The 6fφ level of AlH¹³⁺ at R = 5 bohr

An electron in ℝ³ has H = −½Δ − 13/r_A − 1/r_B in atomic units, with A and B fixed 5 apart. In ξ = (r_A+r_B)/5 and η = (r_B−r_A)/5, 6fφ has axial angular momentum m = 3, 2 nodes in ξ and no node in η. We enclose the 6fφ eigenvalue E.

Bounds are rounded outwards (lower ones down, upper ones up). Gaps and percentages come from the printed numbers, unless stated otherwise.

At R = 0 the level is the 6f state of charge 14, at −49/18. At large R, 6fφ becomes A's n = 6 parabolic state with n₁ = 2, n₂ = 0, at −169/72. The multipole series −169/72 − 1/R + 18/(13R²) + 198/(169R³) estimates −2.482, without proof.

With E = −(2/25)p², 2r_Ar_B(H−E) splits into
X = −∂(ξ²−1)∂ + 9/(ξ²−1) + p²(ξ²−1) − 70ξ on ξ > 1 and Y = −∂(1−η²)∂ + 9/(1−η²) + p²(1−η²) − 60η on |η| < 1.
Let α be X's third eigenvalue, and β Y's lowest. Both grow with p, and they cancel at the p of 6fφ. So any p and λ with α ≥ λ ≥ −β prove E ≥ −(2/25)p², and the reverse inequalities prove the reverse.

For a lower bound take p = 5.6 and λ = −1, and put ν = 70/2p = 25/4 and x = 11.2(ξ−1). Expand in Laguerre functions, f = x^(3/2) e^(−x/2) Σ cₖLₖ⁽³⁾(x), whose squared norms go as the binomials C(k+3,3). X is the diagonal 22.4(k+2) − ν(ν−1) − 70, plus D†D with D = x d/dx + x/2 − 21/4, minus 50.4/(x+22.4). D†D is a sum of squares that link neighbouring k. The last term is −9/4 plus more squares, since f²x/(x+22.4) is the minimum of (f−d)² + xd²/22.4 over a second series d with coefficients dₖ. Dropping the squares that reach k ≥ 4 can only lower X + 1. It leaves a diagonal tail ≥ 30.3 and this form, exact in the proof and rounded here:
−59.26c₀² − 147.5c₁² − 144.6c₂² + 158.8c₃² + (3.75c₀ + 4c₁)² + 4(2.75c₁ + 5c₂)² + 10(1.75c₂ + 6c₃)² + 2.25(c₀ − d₀)² + 9(c₁ − d₁)² + 22.5(c₂ − d₂)² + 45(c₃ − d₃)² + 0.4018(d₀ − d₁)² + 2.009(d₁ − d₂)² + 6.027(d₂ − d₃)².
Gaussian elimination, here and below on the exact form, gives the pivots 2.65 (d₀), −44.9 (c₀), 11.4 (d₁), −94.5 (c₁), 30.2 (d₂), 22.3 (c₂), 48.8 (d₃), 59.0 (c₃). Each negative one counts an eigenvalue under λ, and with 2 negative pivots, α ≥ −1.

On series Σ (2l+1)uₗPₗ⁽³⁾(η) of associated Legendre functions, Y − 1 has the form Σ C(l+3,6)[(2l+1)(l²+l−61)uₗ² + 60(l+4)(uₗ−uₗ₊₁)² + 31.36(l+4)(l+5)(uₗ−uₗ₊₂)²/(2l+3)]. Dropping the squares that reach l ≥ 11 leaves a tail ≥ 71 and this symmetric 8×8 band matrix:
l | diagonal | to l+1 | to l+2 | pivot
3 | 272.1 | −420 | −195.1 | 272
4 | 2634 | −3360 | −1437 | 1986
5 | 15206 | −15120 | −6079 | 8316
6 | 65527 | −50400 | −19318 | 26517
7 | 230464 | −138600 | −51135 | 74483
8 | 695908 | −332640 | −118957 | 223425
9 | 1.614×10⁶ | −720720 | – | 633502
10 | 2.605×10⁶ | – | – | 1.07×10⁶
With no negative pivot, β ≥ 1 and E ≥ −(2/25)(5.6)² ≥ −2.509.

For an upper bound keep every square, but set the coefficients with k ≥ 4 or l ≥ 11 to zero, which can only raise α and β. At p = 5.57, λ = −1.3 and ν = 3500/557, X + 1.3 gives
−59.59c₀² − 149.2c₁² − 150.3c₂² + 145.0c₃² + (3.784c₀ + 4c₁)² + 4(2.784c₁ + 5c₂)² + 10(1.784c₂ + 6c₃)² + 20(0.7837c₃)² + 2.25(c₀ − d₀)² + 9(c₁ − d₁)² + 22.5(c₂ − d₂)² + 45(c₃ − d₃)² + 0.4039(d₀ − d₁)² + 2.020(d₁ − d₂)² + 6.059(d₂ − d₃)² + 14.14d₃²,
with pivots 2.65 (d₀), −44.9 (c₀), 11.4 (d₁), −95.5 (c₁), 30.2 (d₂), 18.3 (c₂), 62.8 (d₃), −68.4 (c₃), so α < −1.3. Y − 1.3 gives Σ C(l+3,6)[(2l+1)(l²+l−61.3)uₗ² + 60(l+4)(uₗ−uₗ₊₁)² + 31.0249(l+4)(l+5)(uₗ−uₗ₊₂)²/(2l+3)], which is about −2.1×10⁶ at (u₃, u₄, u₅, u₆, u₇, u₈, u₉, u₁₀) = (500, 272, 127, 52, 19, 6, 2, 0). So β < 1.3 and E < −2.481.

Keeping N Laguerre and L Legendre terms, and tuning p, gives these bounds on E. The spreads are the distances between the two bounds on α, and on β, at the true p.
N | L | α spread | β spread | lower | upper | gap/(−E) | time
0 | 0 | – | – | −5.58 | none | – | 5 ms
4 | 2 | 0.04 | 62 | −4.47 | −1.99 | 99% | 7 ms
4 | 4 | 0.04 | 27 | −3.50 | −2.38 | 45% | 8 ms
4 | 6 | 0.04 | 5 | −2.66 | −2.48 | 7.2% | 10 ms
4 | 8 | 0.04 | 0.1 | −2.4989 | −2.4940 | 0.20% | 10 ms
5 | 10 | 2×10⁻⁵ | 0.001 | −2.494848 | −2.494805 | 0.0017% | 10 ms
5 | 12 | 2×10⁻⁵ | 8×10⁻⁶ | −2.49480937 | −2.49480857 | 3.2×10⁻⁵% | 8 ms
6 | 14 | 1×10⁻⁷ | 3×10⁻⁸ | −2.4948087834 | −2.4948087789 | 1.8×10⁻⁷% | 9 ms
The first row, with no squares, solves 16p + 35/p − 1225/p² = 120.25. With long cuts but one whole group of squares omitted, the bound is −3.18 without 60(1−η) (27% too low), −3.14 without p²(1−η²) (26% too low), −2.90 without D†D (16% too low) and −2.511 without the differences of the dₖ (0.65% too low). The estimate −2.482 was 0.51% too high.

Uncertified, the eigenfunctions of X and Y for 6fφ have ⟨ξ⟩ = 1.708, ⟨ξ²⟩ = 3.203, ⟨η⟩ = 0.721 and ⟨η²⟩ = 0.538. So ⟨1/r_A⟩ = (2/5)(1.708 + 0.721)/(3.203 − 0.538) = 0.365, ⟨1/r_B⟩ = (2/5)(1.708 − 0.721)/(3.203 − 0.538) = 0.148. Their unrounded values give ⟨−½Δ⟩ = 2.39 and, by the virial theorem, dE/dR = 0.021.

Changing the number of η nodes from 0, cuts that reach a gap of 0.01% before rounding give:
level | ξ, η nodes | p | N | L | E
6fφ | 2, 0 | 5.6 | 5 | 10 | [−2.4949, −2.4948]
7gφ | 2, 1 | 4.8 | 5 | 11 | [−1.8735, −1.8733]
8hφ | 2, 2 | 4.3 | 6 | 11 | [−1.4697, −1.4695]
9iφ | 2, 3 | 3.9 | 7 | 12 | [−1.1894, −1.1892]
10kφ | 2, 4 | 3.5 | 8 | 12 | [−0.98093, −0.98086]